The binding threshold of a well with an algebraic tail in two dimensions

(a) A particle in two dimensions has H = −∇² + V with V = gP and P = −1/(1 + r²)³ + (3/2)/(1 + r²)⁴ (ħ²/2m = 1). Enclose the coupling g* > 0 above which it has a negative level with angular momentum ℓ = 1.
(b) As in (a), with ℓ = 2.
(c) As in (a), with ℓ = 3.

Bounds are rounded outwards (lower ones down, upper ones up). Gaps and percentages come from the rounded numbers as printed.

(a) Writing ψ = re^(iθ)f(r) makes f a radial function in 4 dimensions, with ∇²f = f″ + 3f′/r and weight r³. Put y = 1/(1 + r²) ∈ (0, 1], so that y′ = −2ry², r² = 1/y − 1 and P = 3y⁴/2 − y³. For real W(r), integrating ‖f′ + Wf‖² by parts gives H = A†A + U, with A = d/dr + W and U = V + div W − W², where div W = W′ + 3W/r. As A†A ≥ 0, H ≥ inf U, and a number lies under U if the difference can be written with no negative term. If U ≥ 0 at some g, nothing binds there or at any smaller g.

At g = 43, W = 2ry has
  div W = 4y + 4y² and W² = 4y − 4y²
  U = 8y² − 43y³ + 129y⁴/2 = (129/2)y²(y − 1/3)² + 5y²/6 ≥ 0
so g* ≥ 43.

At g = 83, W = r(2y + 9y²/5 − 10y³) has
  div W = 4y + 4y² + 136y³/5 − 60y⁴ and W² = 4y + 16y²/5 − 1099y³/25 + 19y⁴/25 + 136y⁵ − 100y⁶
  U = 4y²/5 − 296y³/25 + 3187y⁴/50 − 136y⁵ + 100y⁶ = 100y²(y² − 17y/25 + 1/12)² + (76/125)y²(y − 5/12)² + 169y⁴/750 ≥ 0
so g* ≥ 83.

Take f = (1 − y)φ with φ = y^(3/2). Averaging over the normalized φ², ⟨yⁿ⁺¹⟩/⟨yⁿ⟩ = (n + 1)/(n + 3), so ⟨y⟩ = 1/3, ⟨y²⟩ = 1/6, ⟨y³⟩ = 1/10, ⟨y⁴⟩ = 1/15, ⟨y⁵⟩ = 1/21 and ⟨y⁶⟩ = 1/28. Then
  kinetic = ⟨9y − 39y² + 55y³ − 25y⁴⟩ = 3 − 13/2 + 11/2 − 5/3 = 1/3
  potential/g = ⟨−y³ + 7y⁴/2 − 4y⁵ + 3y⁶/2⟩ = −1/10 + 7/30 − 4/21 + 3/56 = −1/280
so it binds once g > (1/3)/(1/280) = 280/3, and g* ≤ 280/3 < 93.4.

So 83.0 ≤ g* ≤ 93.4, a gap of 12% of g* itself. Numerically (uncertified) g* ≈ 85.56. On the same scale the lower bounds 43.0 and 83.0 miss it by 50% and 3.0%, and the upper by 9.2%.

(b) Writing ψ = r²e^(2iθ)f(r) makes f a radial function in 6 dimensions, with ∇²f = f″ + 5f′/r and weight r⁵. For real W(r), integrating ‖f′ + Wf‖² by parts gives H = A†A + U, with A = d/dr + W and U = V + div W − W², where div W = W′ + 5W/r.

At g = 106, W = 3ry has
  div W = 12y + 6y² and W² = 9y − 9y²
  U = 3y + 15y² − 106y³ + 159y⁴ = 159y²(y − 1/3)² + y(3 − 8y/3) ≥ 0
so g* ≥ 106.

At g = 146, W = r(4y − 4y²) has
  div W = 16y − 16y³ and W² = 16y − 48y² + 48y³ − 16y⁴
  U = 48y² − 210y³ + 235y⁴ = 235y²(y − 21/47)² + 51y²/47 ≥ 0
so g* ≥ 146.

At g = 205, W = r(4y + 3y² − 16y³) has
  div W = 16y + 14y² + 12y³ − 96y⁴ and W² = 16y + 8y² − 143y³ + 23y⁴ + 352y⁵ − 256y⁶
  U = 6y² − 50y³ + 377y⁴/2 − 352y⁵ + 256y⁶ = y²(y − 1/2)²[256(y − 3/16)² + 7] + (25/2)y²(y − 2/5)² ≥ 0
so g* ≥ 205.

Take f = (1 − y)φ with φ = y². Averaging over the normalized φ², ⟨yⁿ⁺¹⟩/⟨yⁿ⟩ = (n + 1)/(n + 4), so ⟨y⟩ = 1/4, ⟨y²⟩ = 1/10, ⟨y³⟩ = 1/20, ⟨y⁴⟩ = 1/35, ⟨y⁵⟩ = 1/56 and ⟨y⁶⟩ = 1/84. Then
  kinetic = ⟨16y − 64y² + 84y³ − 36y⁴⟩ = 4 − 32/5 + 21/5 − 36/35 = 27/35
  potential/g = ⟨−y³ + 7y⁴/2 − 4y⁵ + 3y⁶/2⟩ = −1/20 + 1/10 − 1/14 + 1/56 = −1/280
so it binds once g > (27/35)/(1/280) = 216, and g* ≤ 216.

So 205.0 ≤ g* ≤ 216.0, a gap of 5.2% of g* itself. Numerically (uncertified) g* ≈ 211.12. On the same scale the lower bounds 106.0, 146.0 and 205.0 miss it by 50%, 31% and 2.9%, and the upper by 2.3%.

(c) Writing ψ = r³e^(3iθ)f(r) makes f a radial function in 8 dimensions, with ∇²f = f″ + 7f′/r and weight r⁷. For real W(r), integrating ‖f′ + Wf‖² by parts gives H = A†A + U, with A = d/dr + W and U = V + div W − W², where div W = W′ + 7W/r.

At g = 268, W = 5ry has
  div W = 30y + 10y² and W² = 25y − 25y²
  U = 5y + 35y² − 268y³ + 402y⁴ = 402y²(y − 2/5)² + (268/5)y(y − 3/10)² + 22y/125 + 71y²/25 ≥ 0
so g* ≥ 268.

At g = 377, W = r(6y + 5y² − 23y³) has
  div W = 36y + 32y² − 26y³ − 138y⁴ and W² = 36y + 24y² − 311y³ + 21y⁴ + 759y⁵ − 529y⁶
  U = 8y² − 92y³ + 813y⁴/2 − 759y⁵ + 529y⁶ = y²(y − 1/4)²[529(y − 43/92)² + 85/8] + 29y²/256 + 2y³ ≥ 0
so g* ≥ 377.

Take f = (1 − y)φ with φ = y³. Averaging over the normalized φ², ⟨yⁿ⁺¹⟩/⟨yⁿ⟩ = (n + 2)/(n + 6), so ⟨y⟩ = 1/3, ⟨y²⟩ = 1/7, ⟨y³⟩ = 1/14, ⟨y⁴⟩ = 5/126, ⟨y⁵⟩ = 1/42 and ⟨y⁶⟩ = 1/66. Then
  kinetic = ⟨36y − 132y² + 160y³ − 64y⁴⟩ = 12 − 132/7 + 80/7 − 160/63 = 128/63
  potential/g = ⟨−y³ + 7y⁴/2 − 4y⁵ + 3y⁶/2⟩ = −1/14 + 5/36 − 2/21 + 1/44 = −1/198
so it binds once g > (128/63)/(1/198) = 2816/7, and g* ≤ 2816/7 < 402.3.

So 377.0 ≤ g* ≤ 402.3, a gap of 6.5% of g* itself. Numerically (uncertified) g* ≈ 388.03. On the same scale the lower bounds 268.0 and 377.0 miss it by 31% and 2.8%, and the upper by 3.7%.